Frustrating spins 1 on a gyroelongated triangular bipyramid

All 8 sites have spin s = 1. H = Σ J Sᵢ·Sⱼ over 18 bonds:
J = 1 on 1–4, 1–5, 1–7, 2–5, 2–6, 2–7, 3–4, 3–6, 3–7, 4–8, 5–8, 6–8
J = x on 1–2, 1–3, 2–3, 4–5, 4–6, 5–6
As x rises from 0, bound the first point x* at which the ground state's total spin changes.

Bounds are rounded outwards (lower ones down, upper ones up), and the intercepts and slopes of the states' lines are rounded up.

Write H = A + xB. For x ≤ 0, Lieb–Mattis applies to the sublattices {1,2,3,8} and {4,5,6,7}, of spins 4×1 = 4 and 4×1 = 4, so S = 0. Let E be the lowest energy with S = 0, and F that of the other 8 sectors. Certified diagonalization (<0.1 s) gives, at x = 0:
S | multiplets | energy ≥ | slope ⟨B⟩ ≤
0 | 91 | −15.579 | 5.654
1 | 232 | −14.797 | 5.670
2 | 280 | −13.236 | 5.702
3 | 238 | −10.900 | 5.748
The 5 sectors left out have energy ≥ −7.795.

Split B into solvable pieces, with S(…) summing spins:
  0.5 S(1,2,3)² ≥ 0; likewise S(4,5,6)²
Subtract the squares' s(s+1) terms, 3×2 = 6. So B ≥ −6. By Weyl, F ≥ −14.797 − 6x while E's state at x = 0 gives E ≤ −15.578 + 5.654x, so x* ≥ 0.781/11.654 ≥ 0.0670.

E and F are concave, so they lie above their chords and below their states' lines ⟨A⟩ + x⟨B⟩. The spin holds while one of E's lines is under F's chords, and has changed once one of F's lines is under E's chords.
x = 2: E ≥ −14.653 with line −5.63 − 4.51x, and F ≥ −14.42 (S = 1) with line −5.103 − 4.658x.
  −15.578 + 5.654x minus F's chord is −0.781 at 0 and 10.15 at 2, so x* ≥ 2×0.781/10.931 ≥ 0.14.
x = 1: E ≥ −11.303 with line −11.686 + 0.385x, and F ≥ −10.56 (S = 1) with line −10.224 − 0.334x.
  −15.578 + 5.654x minus F's chord is −0.781 at 0 and 0.636 at 1, so x* ≥ 1×0.781/1.417 ≥ 0.55.
x = 0.5: E ≥ −12.89 with line −15.339 + 4.899x, and F ≥ −12.096 (S = 1) with line −14.561 + 4.931x.
  [0.5, 1] is safe: at worst, where two of E's lines meet at 3.653/4.514, −11.374 < −11.146.
  −11.686 + 0.385x minus F's chord is −0.741 at 1 and 3.504 at 2, so x* ≥ 1 + 1×0.741/4.245 ≥ 1.17.
x = 1.5: E ≥ −12.503 with line −6.506 − 3.997x, and F ≥ −12.185 (S = 1) with line −5.797 − 4.257x.
  [1, 1.5] is safe: at worst, where two of E's lines meet at 5.18/4.382, −11.230 < −11.152.
  [1.5, 2] is safe: at worst, where two of E's lines meet at 0.876/0.513, −13.331 < −13.113.

So S = 0 for every x up to 2, and x* is larger, if it exists. Classical spins start to cant near 0.667. Further diagonalization finds a ground state with S = 0 at x = 3, 5 and 10.